Local energies of the spin-(½, 3/2) Ising chain with single-ion anisotropy and a field along x

Each cell n ∈ ℤ has spins aₙ and bₙ of lengths ½ and 3/2 (ħ = 1), and

H = Σₙ [−aᶻₙbᶻₙ − bᶻₙaᶻₙ₊₁ + 2 (bᶻₙ)² − 0.75 (aˣₙ + bˣₙ)].

Bound the ground-state energy per cell, e, by Barta's inequality with Jastrow functions.

Bounds are rounded outwards (lower ones down, upper ones and ⟨H⟩ up), but values after ≈ are rounded to the nearest. Gaps come from the printed bounds.

No off-diagonal element in the z basis is positive. The ground state is then nonnegative, so for any ψ > 0, e is an average of the local energy Hψ/ψ per cell over configurations, and at least its minimum. For spins of length s and z component m, put ψ = φ Π √binomial(2s, s + m). A step from m to m ± 1 then contributes s ∓ m in place of a square root. A pattern lists the sites in the order a₁, b₁, a₂, … and repeats. Single and double arrows are m = ±½ and ±3/2.

For φ = 1 the local energy is 1.5 on ↑⇑, −1.5 on ↑↑, −0.5 on ↑↓, 4.5 on ↑⇓ and −1 on ↑↑↑↓, and a search of all patterns finds nothing lower than −1.5.

For φ = Πₙ u^((bᶻₙ)²), lowering aᶻₙ multiplies φ by 1; lowering bᶻₙ, by u^(−2bᶻₙ + 1) (with the values before the move).

pattern | local energy | at u = 4/7
↑⇑ | 2.625 − 1.125u⁻² | −0.8203
↑↑ | −1.125 − 0.375u² | −1.2474
↑↓ | −0.125 − 0.375u² | −0.2474
↑⇓ | 5.625 − 1.125u⁻² | 2.1797
↑⇑↑↑ | 0.75 − 0.5625u⁻² − 0.1875u² | −1.0339

Each piece of the local energy depends on at most two consecutive spins, so a configuration is a path through overlapping words, and the lowest is a cycle. The table shows a few, including the lowest from a search of them all, the pattern ↑↑, so e ≥ −489/392 ≈ −1.2474.

For φ = Πₙ u^(2 (aᶻₙbᶻₙ + bᶻₙaᶻₙ₊₁)) v^((bᶻₙ)²), lowering aᶻₙ multiplies φ by u^(−2bᶻₙ₋₁ − 2bᶻₙ); lowering bᶻₙ, by u^(−2aᶻₙ − 2aᶻₙ₊₁) v^(−2bᶻₙ + 1).

pattern | local energy | at u = 5/4, v = 4/7
↑⇑ | 3 − 0.375u⁻⁶ − 1.125u⁻²v⁻² | 0.6967
↑↑ | −1.125u⁻² − 0.375u²v² | −0.91133
↑↓ | 1 − 0.375u⁻²v² − 1.125u² | −0.8362
↑⇓ | 6 − 1.125u²v⁻² − 0.375u⁶ | −0.8138
↑↑↑↓ | 0.125 − 0.375(u⁻² + u²) − 0.1875(u⁻²v² + u²v²) | −0.8358

With words of three spins, the search finds no cycle below the pattern ↑↑, so e ≥ −0.9114.

A matrix-product state of bond dimension 16 gives e ≤ −0.7772. Each row below optimizes one factor for every product of z components of its type and of even degree. Distances count places in the order above. The factors printed above were simplified, so a row of the same type can do better. A gap is the distance to −0.7772 as a fraction of that bound's depth below the infinite-temperature energy of 2.5.

products | factors | e ≥ | gap | some lowest patterns | ⟨H⟩ in ψ | time
one site | 1 | −1.235 | 14% | ↑⇑, ↑↑ | −0.706 | 0.01 s
pairs, distance ≤ 1 | 3 | −0.903 | 3.8% | ↑↑, ↓⇑, ↓↑ | −0.738 | 0.01 s
pairs, distance ≤ 2 | 5 | −0.847 | 2.1% | ↑↑, ↓↓, ↑↑↓↑ | −0.746 | 0.02 s
pairs, distance ≤ 3 | 7 | −0.841 | 1.9% | ↑↑, ↓↓, ↑↑↓↑ | −0.741 | 0.04 s
pairs, distance ≤ 4 | 9 | −0.837 | 1.8% | ↑↑, ↓↓, ↑↑↓↓↓↑ | not computed | 0.3 s
degree ≤ 4, distance ≤ 2 | 13 | −0.791 | 0.42% | ↑⇑, ↑↑, ↓↑ | −0.77705 | 0.1 s
degree ≤ 4, distance ≤ 3 | 25 | −0.7820 | 0.15% | ↑⇑, ↑↑, ↓⇑ | −0.77720 | 0.8 s

So local energies and that state give −0.7820 ≤ e ≤ −0.7772. The lower bound comes from the optimized factors of the row “degree ≤ 4, distance ≤ 3”, by a separate certificate that is not printed. For comparison, locally translation-invariant density matrices on five spins give e ≥ −0.7786 (0.2 s), a gap of 0.0014, which is 3.4 times narrower than the 0.0048 of local energies. Altogether, with those density matrices, −0.7786 ≤ e ≤ −0.7772.